Sums of squares for the gap of a 4-state chain with a matrix-product ground state

On an infinite chain with the states |0⟩, |1⟩, |2⟩, |3⟩, Ω has amplitudes ⋯A(s₁)A(s₂)⋯, where
A(0) = [[0,1], [2,0]]
A(1) = [[1,0], [−2,0]]
A(2) = [[0,0], [0,2]]
A(3) = [[2,1], [0,−1]]
In H = Σhᵢ, each h projects 2 adjacent sites on the kernel of their density matrix in Ω. Bound the bulk gap Δ.

All bounds are rounded outwards (lower ones down, upper ones up). The percentage width comes from the printed bounds, as does the percentage after “at least”, which is rounded down.

The entries of A(s₁)A(s₂) give the 2-site states that occur in Ω:
(1,1): 2|00⟩ − 2|01⟩ + |11⟩ + 2|13⟩ + 2|30⟩ + 4|33⟩
(1,2): 2|02⟩ − |03⟩ + |10⟩ + |13⟩ + 2|30⟩ + 2|32⟩ + |33⟩
(2,1): 2|01⟩ + 4|03⟩ − 2|11⟩ − 4|13⟩ + 4|20⟩ − 4|21⟩ − 2|30⟩ + 2|31⟩
(2,2): 2|00⟩ + 2|03⟩ − 2|10⟩ − 2|13⟩ + 4|22⟩ − 2|23⟩ − 2|32⟩ + |33⟩
They span 4 of 16 dimensions. Products of length 1 span all 2×2 matrices and 2 sites have exactly 4 zero-energy states. So on any longer stretch those differ only by their end indices, and Ω is the infinite chain's only one. The range of h, split into the parts P that it does not mix, is the orthogonal complement, spanned by these vectors:
P₁: |12⟩
P₂: |20⟩ + |21⟩; |01⟩ − |02⟩ + |30⟩; |02⟩ + |23⟩ − |32⟩; |03⟩ + |10⟩ − |20⟩; |00⟩ − |03⟩ − |13⟩ + |23⟩; |01⟩ + |03⟩ + |13⟩ − |31⟩; |01⟩ − |10⟩ + |13⟩ + |31⟩; |02⟩ − |22⟩ − |23⟩ − |32⟩; |02⟩ + |03⟩ − |10⟩ − |20⟩ − |22⟩; |10⟩ + 2|11⟩ − |13⟩; |00⟩ − |01⟩ + |03⟩ + |13⟩ + |20⟩ + |30⟩ − 2|33⟩

The transfer map E(X) = ΣA(s)XA(s)ᵀ is [[5,2,2,2], [−2,−2,2,−1], [−2,2,−2,−1], [8,0,0,5]] on X₁₁,X₁₂,X₂₁,X₂₂. From (x + 4)(x − 1)²(x − 8) = 0 its top eigenvalue is λ = 8, with left eigenvector L = [[4,1], [1,2]] and right R = [[12,−7], [−7,32]]. The next in modulus is −4, so the correlation length is 1.44.

One site has density matrix [[196,−86,8,102], [−86,96,42,13], [8,42,256,−92], [102,13,−92,236]]/784. A single mode Σₓe^(ikx)(Oₓ − ⟨O⟩)Ω is orthogonal to Ω, so Δ is at most its energy f/S, where f and S are the Fourier sums over all x of ⟨O₀†HOₓ⟩ and of the connected Cₓ = ⟨O₀†Oₓ⟩. Cₓ and S come from unrounded values. The 9 best distinct bounds from the |s⟩⟨t|, with k the best multiple of π/2 or π/3 for each O:
O | ⟨O⟩ | C₀, C₁, C₂ | f | k | S | Δ ≤
|0⟩⟨2| | 1/98 | 0.326, −0.00903, 0.0192 | 0.416 + 0.0380 cos k | π | 0.425 | 0.890
|0⟩⟨3| | 51/392 | 0.284, −0.0504, 0.0259 | 0.4119 − 0.02644 cos k | π | 0.4896 | 0.896
|2⟩⟨0| | 1/98 | 600/2401, −0.00903, 0.0192 | 0.2806 + 0.02107 cos k | π | 461/1323 | 0.745
|2⟩⟨1| | 3/56 | 375/3136, −9/3136, 3/784 | 0.163 + (52/27265) cos k | π | 0.140 | 1.16
|2⟩⟨2| | 16/49 | 528/2401, 136/2401, −11/2401 | 0.2303 + 0.06438 cos k | π/3 | 0.2855 | 0.920
|2⟩⟨3| | −23/196 | 0.287, 0.00664, 0.00983 | 0.402 + 0.00615 cos k | 0 | 0.318 | 1.29
|3⟩⟨0| | 51/392 | 0.233, −0.0504, 0.0259 | 0.2815 − 0.01350 cos k | π | 0.4386 | 0.673
|3⟩⟨1| | 13/784 | 0.122, −0.0165, 0.00614 | 0.1416 − 0.008709 cos k | π | 0.1847 | 0.814
|3⟩⟨3| | 59/196 | 0.210, 269/9604, 0.00314 | 0.289 + 0.0266 cos k | 0 | 0.273 | 1.16
Optimizing a plane wave of one tensor B that replaces the A's on 1, 2, 3, 4 sites (12, 48, 192, 768 parameters, 4 s) gives Δ ≤ 0.183, 0.1769, 0.1767, 0.1767 at k = π.

Lower bounds. Let εₘ be the least nonzero level of m consecutive terms with open ends. Terms more than 1 apart commute, so their products are ≥ 0, and ‖h‖ ≤ 1. Squaring the block and adding its translates, as Knabe did, then gives Δ ≥ (mεₘ − 1)/(m − 1), which no length below makes positive. Gosset and Mozgunov's weights j(m + 1 − j) on the terms give (25/18)(ε₃ − 3/10) at m = 3. More flexibly, a semidefinite program makes Σᵢⱼhᵢhⱼ/(m − |i − j|) − γΣhᵢ/m + Y⊗1 − 1⊗Y ≥ 0 on the block, where Y acts on the excited states of m − 1 terms, within each class of strings that they connect. Over all translates Y cancels and only distant products are missing, so H² ≥ γH and Δ ≥ γ.
m | largest matrix | εₘ ≥ | Gosset–Mozgunov | unknowns in Y | γ | seconds
2 | 64 | 0.3200 | none | 67 | fails (≈ −0.015) | 0.07
3 | 256 | 0.3058 | 0.00805 | 1830 | 0.1686 | 4

What mattered at m = 3. Each version of that inequality is limited by a worst block state (uncertified), whose products at distance 0, 1, … add up to about the best γ, in units of its energy. With Y = 0 it has 26, 52, 22% of its energy on successive terms, whereas Y forces equal shares.
version | % of its energy in the leading parts of h | products by distance | γ
Y = 0 | P₂: 87, P₁: 13 | 1.000, −1.049, 0.046 | none
no products beyond distance 1 | P₂: 90, P₁: 10 | 1.0000, −0.9288 | 0.0711
full | P₂: 88, P₁: 12 | 1.000, −0.854, 0.023 | 0.1686
The best trial state puts 12, 88% of its energy in P₁, P₂.

So 0.1686 ≤ Δ ≤ 0.1767, a width of 4.6% of the upper bound. The level ε₃ exceeds Δ by at least 73%. A ring of 7 sites has gap 0.245 (uncertified), but these bounds are for the infinite chain.